Exactly solvable pieces for the SU(4) Heisenberg model on a modulated triangular lattice, J = (1, 1/4, 2/3, 1)

SU(4) spins, each with four colours, sit on an infinite triangular lattice with a periodic pattern of couplings. Its 2D cell has three sites (A, B1, B2), and A(1,0) is A shifted by (1,0) cells. Each cell's nine bonds form four symmetry classes:
class 1, J₁ = 1: A–A(1,0) (making chains)
class 2, J₂ = 1/4: B1–B1(1,0), B2–B2(1,0) (making chains)
class 3, J₃ = 2/3: A–B1, A–B1(−1,0), A–B2, A–B2(1,0) (making one-dimensional strands)
class 4, J₄ = 1: B1–B2(0,1), B1–B2(1,1) (making chains)
H = Σ J Pᵢⱼ counts each bond once, and Pᵢⱼ swaps two sites' colours. Bound the ground-state energy per site, e.

Decimal bounds are rounded outwards (lower ones down, upper ones up). Gaps and percentages come from the printed numbers.

Let pₖ be the mean of ⟨P⟩ over class k. The classes have 1/3, 2/3, 4/3 and 2/3 bonds per site, so e = (1/3)p₁ + (1/6)p₂ + (8/9)p₃ + (2/3)p₄. An operator inequality on a small piece, averaged over its symmetry copies, constrains p₁, p₂, p₃ and p₄ in any state. Minimizing e under such constraints gives a lower bound. A piece's sites are numbered as listed. The sum C of all swaps within a set equals Σ (column − row) over the boxes of its Young diagram, which has at most four rows, and subsets' diagrams combine by the Littlewood–Richardson rule. Diagrams are given by row lengths, in the order of the C terms.

Single bonds allow −1 ≤ p₁, p₂, p₃, p₄ ≤ 1, so e ≥ −37/18, with the optimum p = (−1, −1, −1, −1).

Stars.
(a) On the four-arm star {B1, A, A(1,0), B2(0,1), B2(1,1)}, P₁₂+P₁₃+P₁₄+P₁₅ = C(1…5) − C(2…5) has minimum −3, at [2,1³] [2,1,1] (C = −5, −2), and next −2, for example at [2,2,1] [2,2] (C = −2, 0). Its bonds 1–2, 1–3 (class 3) and 1–4, 1–5 (class 4) give 2p₃ + 2p₄ ≥ −3, which the last optimum's −4 violates.
(b) On the six-arm star {A, B1, B2, A(1,0), A(−1,0), B1(−1,0), B2(1,0)}, P₁₂+P₁₃+P₁₄+P₁₅+P₁₆+P₁₇ = C(1…7) − C(2…7) has minimum −3, at [2³,1] [2³] (C = −6, −3), [3,2,1,1] [3,2,1] (C = −3, 0) and [4,1³] [4,1,1] (C = 0, 3), and next −2. Its bonds 1–4, 1–5 (class 1) and 1–2, 1–3, 1–6, 1–7 (class 3) give 2p₁ + 4p₃ ≥ −3, which the last optimum's −6 violates.
(c) The six-arm star {B1, A, A(1,0), B1(1,0), B1(−1,0), B2(0,1), B2(1,1)} has the levels of (b). Its bonds 1–4, 1–5 (class 2), 1–2, 1–3 (class 3) and 1–6, 1–7 (class 4) give 2p₂ + 2p₃ + 2p₄ ≥ −3, which the last optimum's −6 violates.
By p₄ ≥ −1, (a), (b) and (c), e = (4/9)p₄ + (1/36)(2p₃ + 2p₄) + (1/6)(2p₁ + 4p₃) + (1/12)(2p₂ + 2p₃ + 2p₄) ≥ −4/9 − 1/12 − 1/2 − 1/4 = −23/18, now at p = (−1/2, 0, −1/2, −1).

Simplices gain nothing, as p = (−1/2, 0, −1/2, −1) still satisfies all 3 inequalities kept for these pieces, which aren't listed here.

Complete multipartite pieces gain nothing, as p = (−1/2, 0, −1/2, −1) still satisfies all 4 inequalities kept for these pieces, which aren't listed here.

Pieces with weighted inner bonds.
(d) On the triangle {B1, B2(0,1), B2(1,1)}, 2(P₁₂+P₁₃) − P₂₃ = 2C(1…3) − 3C(2,3) has minimum −3, at [1³] [1,1] (C = −3, −1) and [2,1] [2] (C = 0, 1), and next 3, for example at [2,1] [1,1] (C = 0, −1). Its bonds 2–3 (class 2) and 1–2, 1–3 (class 4), counted with their weights, give −p₂ + 4p₄ ≥ −3, which the last optimum's −4 violates.
By p₁ ≥ −1, (b), (c) and (d), e = (1/45)p₁ + (7/45)(2p₁ + 4p₃) + (2/15)(2p₂ + 2p₃ + 2p₄) + (1/10)(−p₂ + 4p₄) ≥ −1/45 − 7/15 − 2/5 − 3/10 = −107/90, now at p = (−1, −2/5, −1/4, −17/20).

Trial states give upper bounds.
A group of n sites, antisymmetrized in n colours, has P = −1 inside. Between groups of n and m sites with s colours in common, ⟨P⟩ = s/(nm).
Colour {A, B1, A(1,0)} with 1,2,3, {B2, B1(0,−1), B2(1,0)} with 2,3,4, {A(0,1), B2(0,1), A(−1,1)} with 1,3,4 and {B1(0,1), B1(−1,1), B2(0,2)} with 1,2,4, and repeat by (3,−1) and (1,1). Then p₁ = (2 × (−1) + 2 × 2/9)/4 = −7/18, p₂ = (2 × (−1) + 6 × 2/9)/8 = −1/12, p₃ = (4 × (−1) + 12 × 2/9)/16 = −1/12 and p₄ = (4 × (−1) + 4 × 2/9)/8 = −7/18, so e ≤ −103/216 < −0.4768.
Colour {A, B1, A(1,0), B2(1,0)} with 1,2,3,4, {B2, A(0,−1), B1(0,−1), B1(−1,−1)} with 1,2,3,4 and {B1(0,1), A(0,2), B2(0,2), B2(1,2)} with 1,2,3,4, and repeat by (4,0) and (1,−1). Then p₁ = (−1 + 3 × 1/4)/4 = −1/16, p₂ = (2 × (−1) + 6 × 1/4)/8 = −1/16, p₃ = (8 × (−1) + 8 × 1/4)/16 = −3/8 and p₄ = (4 × (−1) + 4 × 1/4)/8 = −3/8, so e ≤ −59/96 < −0.6145.
Random colours have e = 37/72, and the second state gains 325/288 on that.

Each row keeps the pieces above it, except in the last column. Gaps run from the exact fractions above to the −59/96 of the second state, relative to that gain.
pieces added | inequalities kept for these pieces (the strongest for each left side) | e ≥ | gap | e ≥ from these and single bonds
single bonds | 8 | −2.0556 | 128% | −2.0556
stars | 21 | −1.2778 | 59% | −1.2778
simplices | 3 | −1.2778 | 59% | −2.0556
complete multipartite pieces | 4 | −1.2778 | 59% | −2.0556
pieces with weighted inner bonds | 104 | −1.1889 | 51% | −2.0556
Of the inequalities kept in all rows together, 128 aren't printed above, as no bound in the table needs them.

So −1.1889 ≤ e ≤ −0.6145. The second state leaves slack 15/16 in p₁ ≥ −1, 11/8 in (b), 11/8 in (c) and 25/16 in (d). Multiplied by 1/45, 7/45, 2/15 and 1/10, that is 4%, 37%, 32% and 27% of the gap of 827/1440. With e ≤ −59/96, the inequalities above force p₃ ≤ 0.622; p₄ ≤ 0.382.

With unweighted pieces alone, the bound depends on the number of colours as follows:
colours | inequalities that decide | e ≥
2 | −p₂ ≥ −1 (bond); 2p₃ + 2p₄ ≥ −1 (four-arm star); p₂ + 2p₄ ≥ 0 (triangle); p₁ + 2p₃ ≥ 0 (triangle) | −1/6
3 | 2p₁ + 2p₃ ≥ −2 (four-arm star); 2p₃ + 2p₄ ≥ −2 (four-arm star); 2p₂ + 2p₄ ≥ −2 (four-arm star); 2p₁ + 4p₃ ≥ −2 (six-arm star) | −1
4 | p₄ ≥ −1 (bond); 2p₃ + 2p₄ ≥ −3 (four-arm star); 2p₁ + 4p₃ ≥ −3 (six-arm star); 2p₂ + 2p₃ + 2p₄ ≥ −3 (six-arm star) | −23/18
5 | p₃ ≥ −1 (bond); p₄ ≥ −1 (bond); 2p₁ + 4p₃ ≥ −4 (six-arm star); 2p₂ + 2p₃ + 2p₄ ≥ −4 (six-arm star) | −14/9
6 | p₃ ≥ −1 (bond); p₄ ≥ −1 (bond); 2p₁ + 4p₃ ≥ −5 (six-arm star); 2p₂ + 2p₃ + 2p₄ ≥ −5 (six-arm star) | −65/36
8 | p₁ ≥ −1 (bond); p₂ ≥ −1 (bond); p₃ ≥ −1 (bond); p₄ ≥ −1 (bond) | −37/18